Is there a gap in a qutrit chain with the moves 10 ↔ 20 and 11 ↔ 22?

Each site of an infinite chain has the states |0⟩, |1⟩, |2⟩, and H = Σhᵢ, where hᵢ acts on 2 consecutive sites as P₁ + P₂ + 2P₃, with orthogonal projectors on
P₁: |10⟩ − |20⟩
P₂: |11⟩ + |22⟩
P₃: the span of |01⟩, |12⟩, |21⟩
Bound Δ, the infimum of the positive spectrum over all finite defects and domain walls between zero-energy states.

All bounds are rounded outwards (lower ones down, upper ones up). The percentage width comes from the printed bounds.

The moves conserve the count N(1) + N(2). Up to period 3, the repeating pattern on which no term acts is 0.

Upper bounds. H maps a finite defect in such patterns only to other shapes and positions of it, and any positive level among these is at least Δ. A search of hundreds of defects for low levels gave these examples:
- …000 101 000…, …000 201 000…, …000 102 000… and …000 202 000… form a closed class, which stays in place. On it 2H = [[10,−1,−1,0], [−1,6,0,−1], [−1,0,6,−1], [0,−1,−1,2]]. Here the lowest level is 3 − √5 ≤ 0.7640.
- …000 11 000…, …000 22 000…, …000 12 000… and …000 21 000… form a closed class, which stays in place. On it 2H = [[6,1,−1,0], [1,2,0,−1], [−1,0,9,0], [0,−1,0,5]]. Here the lowest level is at most 0.7436, a root of 2x³ − 16x² + 35x − 18.
- …000 1 000… and …000 2 000… form a closed class, which stays in place. On it 2H = [[5,−1], [−1,1]]. Here the lowest level is (3 − √5)/2 ≤ 0.381967.

On 3 sites, h₁+h₂ splits the strings on which it acts into connected classes:
001 (and 1 more with this spectrum): 2
010 020 (and 1 more with this spectrum): [[5,−1], [−1,1]]/2, characteristic polynomial x² − 3x + 1, eigenvalues (3 − √5)/2, (3 + √5)/2
012 (and 2 more with this spectrum): 4
100 200 (and 1 more with this spectrum): [[1,−1], [−1,1]]/2, eigenvalues 0, 1
101 201: [[5,−1], [−1,5]]/2, eigenvalues 2, 3
110 120 210 220: [[2,−1,0,1], [−1,5,0,0], [0,0,5,−1], [1,0,−1,2]]/2, characteristic polynomial (x² − 3x + 1)(2x² − 8x + 7), eigenvalues (3 − √5)/2, (4 − √2)/2, (3 + √5)/2, (4 + √2)/2
111 122 221 (and 1 more with this spectrum): [[2,1,1], [1,5,0], [1,0,5]]/2, characteristic polynomial (2x − 5)(2x² − 7x + 4), eigenvalues (7 − √17)/4, 5/2, (7 + √17)/4

A short certificate, checked exactly, is M = 0.5{h₁,h₂} + 0.5{h₂,h₃} + {h₁,h₃} + ΣᵢΣ_P aᵢ(P) g(P) Pᵢ ≥ 0, where h = Σg(P) P:
projector | g | a₁, a₂, a₃ | g − Σa
P₁ | 1 | 0.01, 0.32, 0.31 | 0.36
P₂ | 1 | 0, 0.1, 0.54 | 0.36
P₃ | 2 | 0.8, 0.81, 0.03 | 0.36
The anticommutators have total weight 1 at each distance up to 2, as in H², and farther terms commute and have products ≥ 0. So the translates of M add up to at most H² − 0.36H, and Δ ≥ 0.36.

Lower bounds. Let εₘ be the least nonzero level of m consecutive terms with open ends. Terms more than 1 apart commute, so their products are ≥ 0, and ‖h‖ ≤ 2. Squaring the block and adding its translates, as Knabe did, then gives Δ ≥ (mεₘ − 2)/(m − 1). Gosset and Mozgunov's weights j(m + 1 − j) on the terms give (75/77)(ε₈ − 2/15) at m = 8. More flexibly, a semidefinite program makes Σᵢⱼhᵢhⱼ/(m − |i − j|) − γΣhᵢ/m + Y⊗1 − 1⊗Y ≥ 0 on the block, where Y acts on the excited states of m − 1 terms, within each class of strings that they connect. Over all translates Y cancels and only distant products are missing, so H² ≥ γH and Δ ≥ γ.
m | largest matrix | εₘ ≥ | in the class of | Knabe | Gosset–Mozgunov | unknowns in Y | γ | seconds
2 | 4 | 0.3819 | 010 | none | none | 5 | none | 0.02
3 | 8 | 0.3819 | 0010 | none | none | 38 | 0.381965 | 0.07
4 | 16 | 0.3819 | 00010 | none | none | – | not run | 0.03
5 | 32 | 0.3819 | 000010 | none | 0.105 | – | not run | 0.06
6 | 64 | 0.3819 | 0000010 | 0.0582 | 0.173 | – | not run | 0.1
7 | 128 | 0.3819 | 00000010 | 0.112 | 0.215 | – | not run | 0.3
8 | 256 | 0.3819 | 000000010 | 0.150 | 0.242 | – | not run | 1

What mattered at m = 3. Each version of that inequality is limited by a worst block state (uncertified), whose products at distance 0, 1, … add up to about the best γ, in units of its energy. With Y = 0 it has 17, 50, 33% of its energy on successive terms (averaged over degenerate states), whereas Y forces equal shares.
version | % of its energy in the leading parts of h | products by distance | γ
Y = 0 | P₁: 49, P₃: 34, P₂: 17 | 1.342, −1.423, ≈0 | none
no products beyond distance 1 | P₂: 50, P₃: 50 | 1.500, −1.500 | none
full | P₁: 72, P₃: 28 | 1.276, −0.894, ≈0 | 0.381965

So 0.381965 ≤ Δ ≤ 0.381967, a width of under 0.001% of the upper bound.